Exactly solvable pieces for the spin-3/2 Heisenberg model on a bond-depleted square lattice, J = (1/2, 1, 1)

Spins 3/2 sit on an infinite square lattice with 1/4 of its bonds removed. Its 2D cell has eight sites (A1, A2, B1, B2, C1, C2, D1, D2), and B1(0,−1) is B1 shifted by (0,−1) cells. Each cell's twelve bonds form three symmetry classes:
class 1, J₁ = 1/2: A1–B1, A1–B2, A2–B1(0,−1), A2–B2 (making chains)
class 2, J₂ = 1: B1–C1, B1–C2, B2–C1(0,−1), B2–C2 (making chains)
class 3, J₃ = 1: A1–D1, A1–D2, A2–D1(1,−1), A2–D2(1,0) (making chains)
H = Σ J Sᵢ·Sⱼ counts each bond once, with ħ = 1. Bound the ground-state energy per site, e.

Decimal bounds are rounded outwards (lower ones down, upper ones up). Gaps and percentages come from the printed numbers.

Let cₖ be the mean of ⟨S·S⟩ over class k. The classes have 1/2, 1/2 and 1/2 bonds per site, so e = (1/4)c₁ + (1/2)c₂ + (1/2)c₃. An operator inequality on a small piece, averaged over its symmetry copies, constrains c₁, c₂ and c₃ in any state. Minimizing e under such constraints gives a lower bound. A piece's sites are numbered as listed, and a sum of spins shares its letter with its quantum number.

Single bonds allow −15/4 ≤ c₁, c₂, c₃ ≤ 9/4, so e ≥ −75/16, with the optimum c = (−15/4, −15/4, −15/4).

Stars.
(a) On the two-arm star {B1, C1, C2}, K = S₂+S₃ and T = S₁+K give S₁·K = (1/2)T(T+1) − (1/2)K(K+1) − 15/8, with minimum −6 at (K, T) = (3, 3/2) (next −9/2 at (2, 1/2), then −7/2 at (3, 5/2)). Its two bonds of class 2 give 2c₂ ≥ −6, which the last optimum's −15/2 violates.
(b) On the three-arm star {A1, B1, D1, D2}, K = S₂+S₃+S₄ and T = S₁+K give S₁·K = (1/2)T(T+1) − (1/2)K(K+1) − 15/8, with minimum −33/4 at (K, T) = (9/2, 3) (next −27/4 at (7/2, 2), then −21/4 at (5/2, 1)). Its bonds 1–2 (class 1) and 1–3, 1–4 (class 3) give c₁ + 2c₃ ≥ −33/4, which the last optimum's −45/4 violates.
By (a) and (b), e = (1/4)(2c₂) + (1/4)(c₁ + 2c₃) ≥ −3/2 − 33/16 = −57/16, now at c = (−9/4, −3, −3).

Complete multipartite pieces.
(c) On the square {A1, C2, B1, B2} (opposite corners first), K = S₁+S₂, L = S₃+S₄ and T = K+L give K·L = (1/2)T(T+1) − (1/2)L(L+1) − (1/2)K(K+1), with minimum −12 at (K, L, T) = (3, 3, 0) (next −11 at (3, 3, 1)). Its bonds 1–3, 1–4 (class 1) and 2–3, 2–4 (class 2) give 2c₁ + 2c₂ ≥ −12, which the last optimum's −21/2 satisfies.
They gain nothing, as c = (−9/4, −3, −3) still satisfies the one inequality kept for these pieces.

Trial states give upper bounds.
Put B1, B2, D1 and D2 down and A1, A2, C1 and C2 up in every cell. Then 4 of 4, 4 of 4 and 4 of 4 bonds are antiparallel, so c = (−9/4, −9/4, −9/4) and e ≤ −45/16 = −2.8125.
On each antiparallel bond of class 2 or 3, with i up and j down, now apply exp(−2iθ SˣᵢSʸⱼ), and write s = sin θ, u = cos θ. These gates commute, and a partner of spin S shortens a site's mean spin by u^(2S). Summing 2S over a site's partners gives m = 6. With g = uᵐ⁻¹, a gated bond's ⟨S·S⟩ is multiplied by gᵢgⱼ + s(gᵢ + gⱼ), and any other's by u^(2S) for each partner that its ends don't share:
  c₁ = −(9/4)u¹²
  c₂ = −(9/4)u¹⁰ − (9/2)su⁵
  c₃ = −(9/4)u¹⁰ − (9/2)su⁵
At s = 0.14, c ≈ (−1.99803, −2.63756, −2.63756) and e ≤ −3.1370.

Each row keeps the pieces above it, except in the last column. Gaps run from the exact fractions above to the −3.1370 of the gated state, relative to its magnitude.
pieces added | inequalities kept for these pieces (the strongest for each left side) | e ≥ | gap | e ≥ from these and single bonds
single bonds | 6 | −4.6875 | 49% | −4.6875
stars | 9 | −3.5625 | 14% | −3.5625
complete multipartite pieces | 1 | −3.5625 | 14% | −4.3125
The last column also rests on:
  for complete multipartite pieces, e = (1/4)c₂ + (1/2)c₃ + (1/8)(2c₁ + 2c₂) ≥ −15/16 − 15/8 − 3/2 = −69/16
Of the inequalities kept in all rows together, seven aren't printed above, as no bound in the table needs them.

So −3.5625 ≤ e ≤ −3.1370. The gated state leaves slack 0.7249 in (a) and 0.9769 in (b). Multiplied by 1/4 and 1/4, that is 43% and 57% of the gap of 0.4255. With e ≤ −3.1370, the inequalities above force c₁ ≤ 0.952; −3.000 ≤ c₂ ≤ −2.149; c₃ ≤ −1.774.